Anticommutation bounds for the Γ model on a 13-site fragment of the honeycomb lattice

With Pauli matrices X, Y, Z on 13 sites, H is the sum of
YᵢZⱼ + ZᵢYⱼ on i–j = 1–2, 3–4, 5–8, 7–9, 11–12
XᵢZⱼ + ZᵢXⱼ on i–j = 4–5, 6–7, 8–10, 9–11
XᵢYⱼ + YᵢXⱼ on i–j = 1–3, 4–7, 9–10, 12–13
Bound its lowest eigenvalue E₀.

Bounds, including those on the stars' eigenvalues, are rounded outwards (lower ones down, upper ones up). Percentages come from the printed bounds.

The 26 terms alone give E₀ ≥ −26×1 = −26. If strings P anticommute in pairs, (Σ cP)² = Σ c². Split H into such groups, and add up their minima:
  Y₁Z₂ + X₁Y₃ ≥ −√2
  Z₁Y₂ + Y₁X₃ ≥ −√2
  Y₃Z₄ + X₄Z₅ + Y₄X₇ ≥ −√3
  Z₃Y₄ + Z₄X₅ + X₄Y₇ ≥ −√3
  Y₅Z₈ + X₈Z₁₀ ≥ −√2
  Z₅Y₈ + Z₈X₁₀ ≥ −√2
  Y₇Z₉ + X₉Z₁₁ + Y₉X₁₀ ≥ −√3
  Z₇Y₉ + Z₉X₁₁ + X₉Y₁₀ ≥ −√3
  Y₁₁Z₁₂ + Y₁₂X₁₃ ≥ −√2
  Z₁₁Y₁₂ + X₁₂Y₁₃ ≥ −√2
  X₆Z₇ ≥ −1
  Z₆X₇ ≥ −1
So E₀ ≥ −6×√2 − 4×√3 − 2×1 ≥ −17.414.

Halving some terms between two groups does better:
  Y₁Z₂ + X₁Y₃ ≥ −√2
  Z₁Y₂ + Y₁X₃ ≥ −√2
  Y₃Z₄ + X₄Z₅ + 0.5Y₄X₇ ≥ −1.5
  Z₃Y₄ + Z₄X₅ + 0.5X₄Y₇ ≥ −1.5
  Y₅Z₈ + X₈Z₁₀ ≥ −√2
  Z₅Y₈ + Z₈X₁₀ ≥ −√2
  0.5Y₇Z₉ + X₆Z₇ + 0.5Y₄X₇ ≥ −√1.5
  0.5Y₇Z₉ + X₉Z₁₁ + Y₉X₁₀ ≥ −1.5
  0.5Z₇Y₉ + Z₆X₇ + 0.5X₄Y₇ ≥ −√1.5
  0.5Z₇Y₉ + Z₉X₁₁ + X₉Y₁₀ ≥ −1.5
  Y₁₁Z₁₂ + Y₁₂X₁₃ ≥ −√2
  Z₁₁Y₁₂ + X₁₂Y₁₃ ≥ −√2
So E₀ ≥ −6×√2 − 4×1.5 − 2×√1.5 ≥ −16.935.

Or split H into stars, each with half of each of one site's bonds. Their lowest eigenvalues are at least −1.367 for {1,3,5,8,10,11,12}, −1 for {2,6,13} and −1.708 for {4,7,9}, so E₀ ≥ −17.693.

From above, take a stabilizer state with Y₁Z₂ = Z₁Y₂ = Y₃Z₄ = Z₃Y₄ = Y₅Z₈ = Z₅Y₈ = Y₁₁Z₁₂ = Z₁₁Y₁₂ = X₆Z₇ = Z₆X₇ = X₉Y₁₀ = Y₉X₁₀ = −1. The other 14 terms average 0, as each anticommutes with one of these (Y₇Z₉ with X₆Z₇, Z₇Y₉ with Z₆X₇, X₄Z₅ with Y₃Z₄, Z₄X₅ with Z₃Y₄, X₈Z₁₀ with Y₅Z₈, Z₈X₁₀ with Z₅Y₈, X₉Z₁₁ with Y₁₁Z₁₂, Z₉X₁₁ with Y₁₁Z₁₂, …). So E₀ ≤ −12×1 = −12.

A Lanczos vector on 8192 states certifies E₀ ≤ −15.27084. Relative to that upper bound, the groups are 11% off, the stars 16% and the stabilizer state 21%. A moment bound minimizes ⟨H⟩ requiring only ⟨O†O⟩ ≥ 0, for O in the span of 1 and:
  the 39 single Paulis (702 moments after symmetry, 0.1 s): no gain over −26
  the 26 terms, knowing only which anticommute (Lovász): E₀ ≥ −16.926, 11% off
  the terms, with their true products (303 moments): E₀ ≥ −16.926, 11% off

Uncertified means of each type of term:
term | Lovász | last relaxation | a ground state
YZ | −0.630 | −0.630 | −0.581
ZY | −0.630 | −0.630 | −0.598
XZ | −0.718 | −0.718 | −0.636
ZX | −0.718 | −0.718 | −0.646
XY | −0.610 | −0.610 | −0.493
YX | −0.610 | −0.610 | −0.569